One electron on the bare nuclei of carbon disulfide

The 3 nuclei of CS₂ are fixed by this idealized Z-matrix, in bohr and degrees:
S1
C2 S1 3.4
S3 C2 3.4 S1 180
One nonrelativistic electron in ℝ³ has H = −½Δ − Σ Zᵢ/rᵢ in atomic units. We enclose the deepest levels of this ion, CS₂³⁷⁺.

Bounds are rounded outwards (lower ones down, upper ones up). Percentages come from the printed numbers.

Near a nucleus Z, the other 2 attract by Φ + U₁ + U₂ + …, where the multipole Uₗ has the angular mean square (Mₗrˡ)²/(2l+1), so M₁ is the field. Its 1s level should be near e = −Z²/2 − Φ. Distances are shown rounded, but all sums use them unrounded.
S1 and S3: Φ = 6/3.4 + 16/6.8 ≈ 4.118, so e ≈ −132.118. The fields at S1, 0.52 from C2 and 0.35 from S3, combine to M₁ = 0.865; M₂ = 0.204 and M₃ = 0.052.

Cutting space into disjoint balls and their exterior, with Neumann conditions, lowers every level. For a nucleus alone in a ball of radius d, the slopes of hydrogen's regular s and p solutions at Zd give floors, in units of Z²: S (d = 1) has its first two levels above −0.501×256 and −0.126×256; C (d = 0.8) has no level under −0.509×36. In S1's ball the others attract by at most Σ Z/(distance − 1) ≈ 6/2.4 + 16/5.8, which rounds up to 5.3. The exterior's potential is harmonic, so it is lowest on some ball's surface. For each ball, here are that attraction, the floors under its first two levels, and the floor under the potential on its surface.
ball | others | first | second | surface
S1, S3 | 5.3 | −133.6 | −37.6 | −21.3
C2 | 12.4 | −30.8 | – | −19.9
So at most 2 levels lie under ρ = −37.6, set by S1's second level, and the ground energy is at least −133.6, against −722 for the united atom. The balls tried give no ρ a full hartree above the 1s levels of C, so those aren't enclosed.

With that count, Temple's lower bound lies about σ²/(−37.6 − e) under the energy of a trial function with variance σ². A plain 1s has σ² ≈ M₁²/Z² + 9M₂²/2Z⁴ + 45M₃²/Z⁶. The factor 1 + Σ Uₗ(1/(lZ²) + r/((l+1)Z)), over l ≤ L, cancels those multipoles and gains about 9M₁²/4Z⁴ + 15M₂²/2Z⁶ + 525M₃²/8Z⁸.
S1 and S3: σ² ≈ 0.865²/256 + 0.204²/14564 + 0.052²/372827 ≈ 0.0029, and with every remainder bounded it is at most 0.0030, costing 0.0030/94.5 = 3.2×10⁻⁵. Polarizing gains 2.6×10⁻⁵ + 1.9×10⁻⁸ + 4.1×10⁻¹¹, and leaves σ² ≤ 3.1×10⁻⁶, 1.3×10⁻⁸, 4.8×10⁻⁹ for L = 1, 2, 3.

Lehmann's method treats the 2 functions together: if (H−λ)(H−ρ) is negative on the span of m of them, m levels lie between λ and ρ. Terms between sites are bounded by Cauchy–Schwarz. This and Ritz's upper bounds take 0.1 s of interval arithmetic. The table has each level's enclosure without polarization, its widths before rounding as L grows, and the best enclosure.
level | near | L=0 | widths at L=1, 2, 3 | best | width/Φ
1 | S1/S3 | [−132.117679, −132.117647] | 3×10⁻⁸, 1×10⁻¹⁰, 6×10⁻¹¹ | [−132.117672771, −132.117672770] | 2×10⁻⁸%
2 | S1/S3 | [−132.117679, −132.117647] | 3×10⁻⁸, 1×10⁻¹⁰, 6×10⁻¹¹ | [−132.117672771, −132.117672770] | 2×10⁻⁸%

S1 and S3, 6.8 apart, have an element of H − e of at most 4×10⁻¹⁸ between their functions. Levels 1 and 2 aren't resolved, and differ by at most 1.0×10⁻⁹. The balls' −133.6 was 1.1% too low.